Two bosons in a double well, in one dimension

Two bosons (ħ = m = 1) move in the continuum on the whole line, in the potential v(x) = −4.5 exp(−(x + 1.5)²) − 5 exp(−(x − 1.5)²). They have the Rydberg-dressed repulsion w(r) = 2/[1 + (r/2)⁶]. E is the lowest level, and E′ the second level.

Bounds, including those on v and orbital energies, are rounded outwards (lower ones down, upper ones up). Tabulated gaps come from the printed numbers.

Cutting the line at ±8 with Neumann conditions can only lower E, and v ≥ −0.001 outside. With one or two particles out there, their repulsion dropped and the rest bounded as below, the energy is at least −3.617 − 0.001 = −3.618 or −2 × 0.001 = −0.002. So a lower bound for |x| < 8 holds on the whole line, up to −3.618.

Inside the cuts, orbitals 1 to 4 have energies of at least −3.617, −3.198, −1.409, −0.945. Dropping w gives E ≥ −2 × 3.617 = −7.234.

A preliminary trial state gives E ≤ −6.54. Bazley's inequality w ≥ P[P(w + c)⁻¹P]⁻¹P − c holds for any projection P and shift c > 0. If P keeps the orbital products with energy under the cutoff −6.54 + c, all others stay at or above −6.54, and a finite matrix gives the bound. For the orbitals (1,1) alone, ⟨w⟩ ≈ 1.963 would become 1/0.28985 − 1.5 ≈ 1.950 at c = 1.5. The cutoff −5.04 keeps (1,1), (1,2) and (2,2), where 1/(w + 1.5) ≈ [[0.290, −0.019, −0.002], [−0.019, 0.566, 0.024], [−0.002, 0.024, 0.291]]. From unrounded entries and orbital energies, H becomes [[−5.276, 0.115, 0.011], [0.115, −6.537, −0.147], [0.011, −0.147, −4.453]], which gives −6.558. The best trial state's main configurations in the first eight orbitals have these uncertified weights.
orbitals | energy | in that matrix's lowest state | in the best trial state
(1,2) | −3.617 − 3.198 = −6.815 | 0.9870 | 0.9713
(1,1) | −2 × 3.617 = −7.234 | 0.0080 | 0.0080
(2,3) | −3.198 − 1.409 = −4.607 | left out | 0.0054
(1,3) | −3.617 − 1.409 = −5.026 | left out | 0.0051
(2,2) | −2 × 3.198 = −6.396 | 0.0049 | 0.0048
(1,4) | −3.617 − 0.945 = −4.562 | left out | 0.0039
(2,4) | −3.198 − 0.945 = −4.143 | left out | 0.0007
all others | – | 0.0001 | 0.0008

Rayleigh–Ritz with walls at ±8 gives upper bounds, and gaps are relative to w's effect, 0.688.
c | cutoff | Neumann states | lower | upper | gap | time
1.5 | −5.04 | 3 | −6.558 | −6.500 | 8.4% | 20 ms
3 | −3.54 | 9 | −6.5478 | −6.5426 | 0.76% | 20 ms
5 | −1.54 | 27 | −6.5466 | −6.5453 | 0.19% | 20 ms
10 | 3.46 | 127 | −6.546262 | −6.546167 | 0.014% | 40 ms
30 | 23.46 | 552 | −6.5462409 | −6.5462390 | 0.00028% | 0.27 s
With fewer states, Neumann cuts at ±2 give −7.592 inside but only −8.031 outside, and walls there give −4.474. Neumann cuts at ±3 give −6.603 inside and −4.163 outside, and walls there give −6.494. Altogether −6.5462409 ≤ E ≤ −6.5462390. Even without w, the enclosures of the orbital energies would leave a gap of 8.8×10⁻⁷.

The same method encloses the other states.
state | bound without w (inside the cuts) | main orbitals and weight | lower | upper | minus E
second level | −6.815 | (1,1), 99% | −5.2649809 | −5.2649792 | [1.2812581, 1.2812617]
third level | −6.396 | (2,2), 92% | −4.4547589 | −4.4547570 | [2.0914801, 2.0914839]

Other repulsions give:
w | E | E′ − E
0.2/[1 + (r/2)⁶] | [−7.03765, −7.03764] | [0.25601, 0.25604]
0.5/[1 + (r/2)⁶] | [−6.76855, −6.76854] | [0.05823, 0.05825]
1/[1 + (r/2)⁶] | [−6.67235, −6.67234] | [0.42748, 0.42750]
3/[1 + (r/2)⁶] | [−6.43558, −6.43556] | [2.11894, 2.11897]